How much charge puts CaH²⁰⁺'s 1sσ level at −200?

An electron in ℝ³ has H = −½Δ − λ(20/r_A + 1/r_B) in atomic units, with A and B fixed 0.2 apart. 1sσ is the lowest level with axial angular momentum 0. We enclose the coupling λ at which its energy is −200.

Bounds are rounded outwards (lower ones down, upper ones up), and the denominator ⟨P·WP⟩ is rounded down. Gaps come from the printed bounds.

Put ξ = (r_A+r_B)/0.2, η = (r_B−r_A)/0.2 and ψ = e^(−2ξ)P(ξ,η). Times 2r_Ar_B, the equation becomes LP = λWP, with W = 4.2ξ + 3.8η ≥ 0.4 and
LP = −(ξ²−1)(P_ξξ − 4P_ξ) − 2ξ(P_ξ − 2P) − (1−η²)(P_ηη − 4P) + 2ηP_η.
L is symmetric for the weight e^(−4ξ), under which ξ and η are independent, with ⟨ξ⟩ = 5/4, ⟨ξ²⟩ = 13/8, ⟨η²⟩ = 1/3, ⟨η⁴⟩ = 1/5, ⟨η⁶⟩ = 1/7, ⟨η⁸⟩ = 1/9, ⟨η¹⁰⟩ = 1/11 and ⟨η¹²⟩ = 1/13.

λ is the lowest eigenvalue of this problem, and Temple's bound needs a floor ρ under the second. The values of 1/λ are the eigenvalues of the attraction relative to −½Δ + 200. For one charge Z they are (1/20)Z times 1 (once), 1/2, 1/3, …, from hydrogen's levels at m = 0. By Weyl's inequality, the sum's second is at most A's second plus B's first. So 1/λ₂ ≤ (1)(1/2) + (1/20)(1), and ρ = 20/11 will do. Adding the two top ones already gives λ ≥ 20/21.

L acts as
L(1) = 4 + 4ξ − 4η²,
L(η) = 6η + 4ξη − 4η³,
L(η²) = −2 + 10η² + 4ξη² − 4η⁴,
L(η³) = −6η + 16η³ + 4ξη³ − 4η⁵,
L(η⁴) = −12η² + 24η⁴ + 4ξη⁴ − 4η⁶,
so P = 2 + 4η + 4η² + 3η³ + η⁴ has LP = 8ξ + 6η + 16ξη + 20η² + 16ξη² + 32η³ + 12ξη³ + 8η⁴ + 4ξη⁴ − 12η⁵ − 4η⁶ and WP = 8.4ξ + 7.6η + 16.8ξη + 15.2η² + 16.8ξη² + 15.2η³ + 12.6ξη³ + 11.4η⁴ + 4.2ξη⁴ + 3.8η⁵.
Then ⟨P·LP⟩/⟨P·WP⟩ ≈ 207.655/210.144, the mean, is between 0.9881 and 0.9882, so λ ≤ 0.9882. The residual f = LP − 0.99WP is
−0.316ξ − 1.524η − 0.632ξη + 4.952η² − 0.632ξη² + 16.952η³ − 0.474ξη³ − 3.286η⁴ − 0.158ξη⁴ − 15.762η⁵ − 4η⁶.
Averaged over η, f² is about 2.238 − 1.500ξ + 0.6492ξ², and its exact coefficients give ⟨f²⟩ ≤ 1.42. The variance is at most ⟨f²/W⟩/⟨P·WP⟩, and W ≥ 0.4 puts that under 1.42/(0.4×210.144) ≤ 0.0169. Temple's bound, mean − variance/(ρ − mean), is λ ≥ 0.9881 − 0.0169/(20/11 − 0.9882) ≥ 0.967.

Goerisch's device recovers what W ≥ 0.4 wastes: for any polynomial w, ⟨f²/W⟩ ≤ 2⟨fw⟩ − ⟨Ww²⟩ + ⟨(f−Ww)²⟩/0.4. From 3.55 at w = 0, the best w of degrees (0,1) in ξ and η gives 3.46 (λ ≥ 0.9682), (1,2) gives 2.44 (λ ≥ 0.9741), (1,4) gives 0.680 (λ ≥ 0.9842), (2,6) gives 0.465 (λ ≥ 0.9854) and (4,8) gives 0.444 (λ ≥ 0.9855).

At w = 0, dropping any term but the 2 from 2 + 4η + 4η² + 3η³ + η⁴ leaves only λ ≤ 1.14 without 4η, only λ ≤ 1.10 without 4η², [0.07, 1.02] without 3η³ and [0.812, 0.994] without η⁴.

Lehmann's method maximizes Temple's bound over all P of given degrees in ξ and η, still with ρ = 20/11. The small w has the same degrees as P, and the large w, which the gap refers to, one more in ξ and two more in η. Each row raises whichever degree turns out to help more.
degrees | λ ≥ (small w) | λ ≥ (large w) | λ ≤ | gap/λ | time
(0,0) | none | none | 1.461 | – | 1 ms
(0,1) | 0.111 | 0.912 | 1.087 | 18% | 2 ms
(0,2) | 0.900 | 0.974 | 1.003 | 2.9% | 3 ms
(0,3) | 0.9728 | 0.9845 | 0.9890 | 0.46% | 4 ms
(0,4) | 0.98528 | 0.98712 | 0.98767 | 0.056% | 5 ms
(0,5) | 0.986977 | 0.987522 | 0.987596 | 0.0075% | 8 ms
(0,6) | 0.987093 | 0.987549 | 0.987593 | 0.0045% | 9 ms
(1,6) | 0.9875551 | 0.9875726 | 0.9875757 | 0.00031% | 30 ms
(2,6) | 0.9875713 | 0.9875741 | 0.9875754 | 0.00013% | 70 ms

By scaling, charges 20 and 1 at the distance 0.2λ have the energy (−200)/λ². By the virial theorem, distance times energy falls as they part, so CaH²⁰⁺ at 0.2 has 1sσ below (−200)/0.987576 ≤ −202.5.